The hyperfine ground state of a manganese ion with 29 nuclei

A spin 3/2, S₁, has H = Σ A S₁·I (model values, MHz) with 1 × ⁵⁵Mn (I = 5/2, A = 50), 2 × ¹⁴N (I = 1, A = 30), 12 × ¹⁴N (I = 1, A = 15), 2 × ³⁵Cl (I = 3/2, A = 3) and 12 × ¹⁹F (I = 1/2, A = −20). Bound the lowest energy E₀.

Bounds are rounded outwards (lower ones down, upper ones up), term by term in the sums for δ. Errors come from the printed bounds.

E₀ is at least the sum of the minima of H's parts, and for spins a ≤ b a dot product lies between −a(b+1) and ab. Nucleus by nucleus, E₀ ≥ −50×(3/2)×(5/2 + 1) − 2×30×1×(3/2 + 1) − 12×15×1×(3/2 + 1) − 2×3×(3/2)×(3/2 + 1) − 12×20×(3/2)×(1/2) = −1065.

Call the groups' total spins S₂ to S₆. A star of bonds has no sign problem, so by Perron–Frobenius the ground state has each at its largest size, K = 5/2 for S₂, 2×1 = 2 for S₃, 12×1 = 12 for S₄, 2×3/2 = 3 for S₅ and 12×1/2 = 6 for S₆. Lieb–Mattis gives its total spin, S = |5/2 + 2 + 12 + 3 − 6 − 3/2| = 12. The collinear state gives E₀ ≤ −(3/2)×(50×5/2 + 30×2 + 15×12 + 3×3 + 20×6) = −741, and group by group E₀ ≥ −50×(3/2)×(5/2 + 1) − 30×(3/2)×(2 + 1) − 15×(3/2)×(12 + 1) − 3×(3/2)×(3 + 1) − 20×(3/2)×6 = −888.

Slice the couplings into nested layers, each with one coupling to a sum of spins S(…):
  20 S₁·S₂ ≥ −20×(3/2)×(5/2 + 1) = −105
  15 S₁·S(2,3) ≥ −15×(3/2)×(9/2 + 1) = −123.75
  12 S₁·S(2,3,4) ≥ −12×(3/2)×(33/2 + 1) = −315
  3 S₁·S(2,3,4,5) ≥ −3×(3/2)×(39/2 + 1) = −92.25
  −20 S₁·S₆ ≥ −20×(3/2)×6 = −180
So E₀ ≥ −816.

The negative couplings give at least −180, and the positive ones can be treated better. Split S₁ into 3 spins 1/2, and minimize each alone. For spin 1/2 and A > 0 the ground state has every group up and the central spin down, mixed with single flip-flops. Its energy is −ΣAK/2 − δ, where the secular equation reads δ = Σ A²K/(2ΣAK + 2δ − A). Here 2ΣAK = 748 and A²K = 50²×5/2 = 6250, 30²×2 = 1800, 15²×12 = 2700, 3²×3 = 27. The right side falls with δ, so upper and lower bounds alternate, starting from half the largest A:
  δ ≤ 25 gives δ ≥ 6250/748 + 1800/768 + 2700/783 + 27/795 ≥ 8.35 + 2.34 + 3.44 + 0.03 = 14.16
  δ ≥ 14.16 gives δ ≤ 6250/726.32 + 1800/746.32 + 2700/761.32 + 27/773.32 ≤ 8.61 + 2.42 + 3.55 + 0.04 = 14.62
  δ ≤ 14.62 gives δ ≥ 6250/727.24 + 1800/747.24 + 2700/762.24 + 27/774.24 ≥ 8.594 + 2.408 + 3.542 + 0.034 = 14.578
  δ ≥ 14.578 gives δ ≤ 6250/727.156 + 1800/747.156 + 2700/762.156 + 27/774.156 ≤ 8.596 + 2.41 + 3.543 + 0.035 = 14.584
So E₀ ≥ −180 − 3×(748/4 + 14.584) = −784.752.

From above, couple spins of sizes a and b to c (a ⊗ b → c), step by step. In a coupled state Sᵢ acts as gᵢS(X) (projection theorem), with g = 1 at first. Joining X to Y adds the energy G times the product S(X)·S(Y), where G = Σ A gᵢgⱼ over the bonds between them:
  Align S(1,6) to 15/2: g = 1/5 for spin 3/2 and 4/5 for spin 6, inner bonds −20×9 = −180.
  Align S(2,3,4) to 33/2: g = 4/33 for spin 2, 5/33 for spin 5/2 and 8/11 for spin 12.
  S(1,6) with S(2,3,4), 15/2 ⊗ 33/2 → 9: product (90 − 63.75 − 288.75)/2 = −131.25, G = 50×(5/33)×(1/5) + 30×(4/33)×(1/5) + 15×(1/5)×(8/11) = 146/33, energy −12775/22; g scales by (63.75 − 131.25)/90 = −3/4 and 7/4.
  S(1,2,3,4,6) with S₅, 9 ⊗ 3 → 12: product (156 − 90 − 12)/2 = 27, G = 3×(−3/20) = −0.45, energy −12.15.
So E₀ ≤ −180 − 12775/22 − 12.15 < −772.83, with S = 12.

Diagonalizing 5865 states certifies −781.25 ≤ E₀ ≤ −781.24 MHz. Measured from the upper end, and relative to the 40.24 that it gains below the collinear state, the errors are 705% for nuclei, 265% for groups, 86% for layers, 8.7% for δ and 21% for the coupled state. At total Sᶻ = 12, ⟨Sᶻ⟩ ≈ −1.346 for S₁, 2.326 for S₂, 1.897 for S₃, 11.618 for S₄, 2.986 for S₅ and −5.481 for S₆.